Bounds on ground-state correlations in the ionic t–V model on a chain with triangles, 7-rings and four sites per cell at n = 1/2

Spinless fermions move on an infinite one-dimensional lattice with sites A, B, C and D in each cell. Each cell's bonds, with the far end's cell offset in brackets, are of four types:
  α: A–C, A–D
  β: C–D
  γ: A–B(1), B–A(1)
  δ: C–D(1)
Coordination numbers are 4 for A, 2 for B, and 3 for C and D.

  H = Σ_bonds [−t T_ij + V q_i q_j] + Σ_sites ε q_i,

with T_ij = c†_i c_j + h.c. and q_i = n_i − ½. Here t = 1 and V = −0.5; ε = −2 on A; ε = 2 on B, C and D. There are n = 1/2 fermions per site, or 2 per cell, and e is the ground-state energy per site. What can be proved about ⟨q(C0)⟩ and ⟨T(A0,C0)⟩ and about other local means, in any ground state averaged over the translations and point symmetries of H? Sites are named by position, so B1 is site B of cell 1.

Bounds and proved ranges are rounded outwards (lower ends down, upper ends up). Percentages and ratios come from the printed numbers.

The state's expectation values (moments) have the given density, and obey four more kinds of constraint. Minimizing and maximizing a mean over all symmetric moments that do so is a semidefinite program, whose dual certifies the range.

Positivity: ⟨O†O⟩ ≥ 0 for every O on one bond, and for all linear combinations of the following. Operators are taken from windows: those of radius 0 to 3, counted in bonds, around the site C0 hold 1, 4, 9 and 16 sites. The largest supplies c_i. That of radius 2 supplies n_i; c†_i c_j; c_i c_j; q_i c_j; q_i c_l. Here a pair i, j is a bond; l is two bonds from i. Adjoints are included. Positivity is also imposed for all O on the sites A0 C0 D0 B1 D1. These involve 711 moments and give e ≥ −0.9167.

Energy: a ground state lies below every trial state. Uncorrelated sites, filled at random so as to minimize just the on-site terms, have energy −67/144. A Hartree–Fock state with about equal densities on equivalent sites gives e ≤ −0.8989. Matrix-product states of bond dimension 16 and 40 give e ≤ −0.8959 and −0.8986. So the moments' energy is held below −0.8989.

Stationarity: ⟨[H, O]⟩ = 0 for every number-conserving O. A search among O of low degree gave 23 independent equations with no new moments. Examples follow.
O = c†_i c_j − h.c., with i = C1, j = A1, gives after merging equivalent terms
  −2⟨q(A1)⟩ + 2⟨q(C1)⟩ + 3⟨T(A1,C1)⟩ + ⟨T(C1,D1)⟩ − ⟨T(A1,D2)⟩ + ⟨T(C1,B2)⟩ + ⟨T(B0,C1)⟩ + 0.5⟨q(B2) T(A1,C1)⟩ − 0.5⟨q(D2) T(A1,C1)⟩ + 0.5⟨q(B0) T(A1,C1)⟩ = 0.
From the best trial state's unrounded means these terms are about −0.735, −0.155, 0.591, 0.561, 0.088, −0.115, −0.222, −0.009, −0.005 and 0.002, with sum 0.001. Without stationarity, the moments found at the lowest and highest ⟨q(C0)⟩ make it −0.16 and 0.21.
O = c†_i c_j − h.c., with i = B2, j = A1, gives after merging equivalent terms
  −2⟨q(A1)⟩ + 2⟨q(B2)⟩ + 4⟨T(A1,B2)⟩ + ⟨T(C1,B2)⟩ + ⟨T(D1,B2)⟩ + ⟨T(B0,B2)⟩ − ⟨T(A1,A3)⟩ + 0.5⟨q(C1) T(A1,B2)⟩ + 0.5⟨q(D1) T(A1,B2)⟩ + 0.5⟨q(B0) T(A1,B2)⟩ − 0.5⟨q(A1) T(B2,A3)⟩ = 0.
From the best trial state's unrounded means these terms are about −0.73508, −0.42476, 1.62488, −0.11483, −0.22174, −0.07444, 0.08045, −0.01010, −0.00484, −0.03558 and −0.08283, with sum 0.00113.

Stability: the state is a ground state of H − μN for some chemical potential μ, so ⟨O†[H − μN, O]⟩ ≥ 0. This is imposed for linear combinations of one-site operators from the window of radius 2. Since μ is unknown, they have to conserve N. For Hermitian O it is the sum rule ⟨[O, [H, O]]⟩ ≥ 0:
  O = q(C0) gives ⟨T(A0,C0)⟩ + ⟨T(C0,D0)⟩ + ⟨T(C0,D1)⟩ ≥ 0.

The table has the proved ranges as constraints are added, and then as some are weakened again.
constraints | ⟨q(C0)⟩ | ⟨T(A0,C0)⟩ | seconds
single bonds and energy | −0.408 to 0.184 | −0.366 to 1.000 | <0.1
positivity and energy | −0.193 to 0.003 | 0.081 to 0.335 | 2
+ stationarity | −0.179 to −0.012 | 0.137 to 0.286 | 2
+ stability | −0.179 to −0.012 | 0.137 to 0.286 | 2
no energy ceiling | −0.424 to 0.257 | −0.095 to 0.506 | 2
no energy ceiling and no stability | −0.433 to 0.400 | −0.524 to 0.509 | 2
For ⟨q(C0)⟩, stationarity narrows the range by 15%. With no ceiling it is 4.1 times as wide, and there stability cuts 18% of the range. For ⟨T(A0,C0)⟩, stationarity narrows the range by 41%. With no ceiling it is 4.0 times as wide, and there stability cuts 42% of the range.

With all constraints, the proved ranges are these, beside uncertified values.
mean | bonds apart | proved range | best trial state
⟨q(C0)⟩ | 0 | −0.179 to −0.012 | −0.078
⟨q(B0)⟩ | 0 | −0.345 to 0.002 | −0.212
⟨q(A0)⟩ | 0 | 0.330 to 0.388 | 0.368
⟨T(A0,C0)⟩ | 1 | 0.137 to 0.286 | 0.197
⟨T(A0,B1)⟩ | 1 | 0.363 to 0.457 | 0.406
⟨T(C0,D0)⟩ | 1 | 0.395 to 0.657 | 0.561
⟨T(C0,D1)⟩ | 1 | 0.406 to 0.746 | 0.592
⟨T(C0,C1)⟩ | 2 | −0.068 to 0.256 | 0.092
⟨T(A0,D1)⟩ | 2 | −0.125 to −0.018 | −0.088
⟨T(B0,B2)⟩ | 2 | −0.594 to 0.253 | −0.074
⟨q(C0) q(D1)⟩ | 1 | −0.140 to 0.011 | −0.082
⟨q(A0) q(C0)⟩ | 1 | −0.080 to 0.000 | −0.038
⟨q(A0) q(B1)⟩ | 1 | −0.175 to −0.024 | −0.119
⟨q(C0) q(D0)⟩ | 1 | −0.109 to 0.010 | −0.073
⟨q(D0) q(B1)⟩ | 2 | −0.068 to 0.084 | 0.004
⟨q(C0) q(C1)⟩ | 2 | −0.051 to 0.044 | 0.004

The ranges prove, for instance, ⟨q(A0)⟩ > ⟨q(C0)⟩, ⟨q(A0)⟩ > ⟨q(B0)⟩, ⟨T(A0,B1)⟩ > ⟨T(A0,C0)⟩ and ⟨T(C0,D0)⟩ > ⟨T(A0,C0)⟩. The energy itself is known to 4.1% of the 0.4336 gained over the uncorrelated sites: −0.9167 ≤ e ≤ −0.8989.